Boundary terms in a cluster bound for the spinless t–V model on the zigzag ladder at n = 1/2

Spinless fermions move on an infinite one-dimensional lattice. The bonds are of two types:
  α (first neighbours): j–(j+1), with t = 1
  β (second neighbours): j–(j+2), with t = −1
Each site has four bonds.

  H = Σ_bonds [−t T_ij + V q_i q_j],

with T_ij = c†_i c_j + h.c. and q_i = n_i − ½. Here V = 1. There are n = 1/2 fermions per site, and e is the ground-state energy per site.

Take 9 consecutive sites, numbered 1 to 9. Which equalities between the means of equivalent operators raise its lower bound on e most, once the weights of H's own terms are optimized?

Bounds are rounded outwards (lower ones down, upper ones up). Gaps and percentages come from the printed numbers.

Averaging a ground state over the lattice's symmetries keeps its energy and gives equivalent terms equal means. So if a cluster operator h has the same total coefficient, for each type of term, as one cell of H − μ Σ q_i, then e = ⟨h⟩, which is at least the lowest level λ of h over all sectors of particle number. Each bound has its own best μ, and a cluster's means refer to a mixture of the lowest states of h with the right density. The cluster has the bonds α 12 23 34 45 56 67 78 89, β 13 24 35 46 57 68 79. Equal weights give
  h = −0.125(T_12 + T_23 + T_34 + T_45 + T_56 + T_67 + T_78 + T_89) + (1/7)(T_13 + T_24 + T_35 + T_46 + T_57 + T_68 + T_79) + 0.125(q_1 q_2 + q_2 q_3 + q_3 q_4 + q_4 q_5 + q_5 q_6 + q_6 q_7 + q_7 q_8 + q_8 q_9) + (1/7)(q_1 q_3 + q_2 q_4 + q_3 q_5 + q_4 q_6 + q_5 q_7 + q_6 q_8 + q_7 q_9) − μ[(1/9)(q_1 + q_2 + q_3 + q_4 + q_5 + q_6 + q_7 + q_8 + q_9)],
and e ≥ −0.9986 at μ ≈ −0.48. The largest sector has 126 states. Some of the means that should agree are (uncertified)
  T_12 0.432, T_23 0.339, T_34 0.151, T_45 0.189;
  q_1 q_2 −0.066, q_2 q_3 −0.023, q_3 q_4 −0.016, q_4 q_5 −0.015;
  T_13 −0.621, T_24 −0.608, T_35 −0.541, T_46 −0.539;
  q_1 q_3 −0.116, q_2 q_4 −0.111, q_3 q_5 −0.103, q_4 q_6 −0.095;
  q_1 −0.059, q_2 0.019, q_3 0.122, q_4 −0.013, q_5 −0.138.
The optimized weights, at μ = −0.59, round to
  h = −0.1(T_12 + T_89)/2 − 0.15(T_23 + T_78)/2 − 0.35(T_34 + T_67)/2 − 0.4(T_45 + T_56)/2 + 0.14(T_13 + T_79)/2 + 0.26(T_24 + T_68)/2 + 0.39(T_35 + T_57)/2 + 0.21 T_46 + 0.05(q_1 q_2 + q_8 q_9)/2 + 0.2(q_2 q_3 + q_7 q_8)/2 + 0.34(q_3 q_4 + q_6 q_7)/2 + 0.41(q_4 q_5 + q_5 q_6)/2 + 0.17(q_1 q_3 + q_7 q_9)/2 + 0.22(q_2 q_4 + q_6 q_8)/2 + 0.39(q_3 q_5 + q_5 q_7)/2 + 0.22 q_4 q_6 + 0.02(q_1 + q_9)/2 + 0.07(q_2 + q_8)/2 + 0.19(q_3 + q_7)/2 + 0.19(q_4 + q_6)/2 + 0.12 q_5.
With 0, 1, 2, … fermions the lowest levels are about 0.20, −0.36, −0.77, −0.90, −0.949, −0.952, −0.87, −0.72, −0.25, 0.79. The proved minimum gives e ≥ −0.9520. A separate certificate, not shown, has less rounded coefficients, and its own minimum over all particle numbers gives −0.9504.

Upper bounds come from trial states. Uncorrelated sites, filled at random, have energy 0. A Hartree–Fock state with about equal densities on all sites gives e ≤ −0.8791. Matrix-product states of bond dimension 16, 40 and 100 give e ≤ −0.8899, −0.8927 and −0.8933. A gap is the distance from a lower bound to −0.8933, relative to the energy 0.8933 gained over the uncorrelated sites.

If operators F and G are equivalent in the lattice, a multiple of F − G may be added to h, and the best one forces ⟨F⟩ = ⟨G⟩. Below, operators are averaged over the permutations generated by (1 9)(2 8)(3 7)(4 6). For the five types of operator whose means disagree most, among simple ones on up to three orbitals, imposing just the most violated relation gives
  T_17 − T_28, with mean 0.209: e ≥ −0.9398;
  T_14 − T_25, with mean 0.111: e ≥ −0.9393;
  T_15 − T_37, with mean 0.093: e ≥ −0.9484;
  T_16 − T_27, with mean 0.089: e ≥ −0.9453;
  q_1 T_37 − q_2 T_48, with mean 0.053: e ≥ −0.9441.
Each step below makes such trials and keeps the best, reoptimizing all coefficients.
step | F | G | ⟨F⟩, ⟨G⟩ before | both after | lower bound | its rise as a share of the starting gap
1 | T_14 | T_25 | −0.194, −0.305 | −0.253 | −0.9393 | 19%
2 | T_17 | T_28 | 0.006, −0.189 | −0.015 | −0.9365 | 4.9%
3 | q_1 T_46 | q_2 T_57 | −0.033, −0.066 | −0.043 | −0.9353 | 2.1%
4 | q_2 T_89 | q_1 T_78 | 0.023, −0.011 | −0.003 | −0.9348 | 0.9%
5 | q_3 T_12 | q_1 T_23 | 0.073, 0.054 | 0.064 | −0.9342 | 1.1%
6 | T_15 | T_26 | 0.046, 0.027 | 0.037 | −0.9339 | 0.5%
7 | q_1 T_37 | q_2 T_48 | 0.013, −0.001 | 0.008 | −0.9337 | 0.4%
8 | q_4 T_15 | q_2 T_15 | 0.038, 0.025 | 0.033 | −0.9335 | 0.4%
9 | T_16 | T_27 | −0.225, −0.239 | −0.232 | −0.9334 | 0.2%
10 | q_1 q_7 | q_2 q_8 | −0.008, −0.019 | −0.009 | −0.9333 | 0.2%
11 | q_4 T_39 | q_2 T_17 | 0.036, 0.026 | 0.035 | −0.9332 | 0.2%
12 | q_2 T_48 | q_3 T_59 | 0.009, 0.003 | 0.008 | −0.9331 | 0.2%

Optimizing the weights of H's terms imposes 16 relations and gives −0.9504. Whole families add to that:
family | more relations | lower bound | share of that gap closed
+ T_ij | 6 | −0.9358 | 26%
+ q_k q_i q_j | 28 | −0.9452 | 9.1%
+ q_i q_j | 6 | −0.9471 | 5.8%
+ the families on up to two orbitals together | 12 | −0.9346 | 28%
+ the families on up to three orbitals together | 124 | −0.9322 | 32%
The single families' largest mismatches at the optimized weights are T_17 −0.018 against T_28 −0.227; q_1 q_4 q_6 −0.008 against q_2 q_5 q_7 −0.016; q_1 q_7 −0.005 against q_2 q_8 −0.025.
The last row includes 84 relations from families that were not tried alone. The last row took 8 s from a warm start, and the twelve chosen relations reach 95% of its gain over their starting point.

The gap 0.0389 of the best bound splits among the terms of H by the difference of their uncertified means:
term | coefficient per site | mean in the bound | in the best trial state | part of the gap
T_ij on α bonds | −1 | 0.2381 | 0.2880 | −0.050
q_i q_j on α bonds | 1 | −0.0243 | −0.0302 | −0.006
T_ij on β bonds | 1 | −0.5703 | −0.4935 | 0.077
q_i q_j on β bonds | 1 | −0.0994 | −0.0816 | 0.018

Result: −0.9322 ≤ e ≤ −0.8933, a gap of 4.4%. The lower bound comes from adding the families on up to three orbitals together, by a separate certificate that is not shown. The best mean-field energy found, −0.8791, is too high by 0.0142 to 0.0531.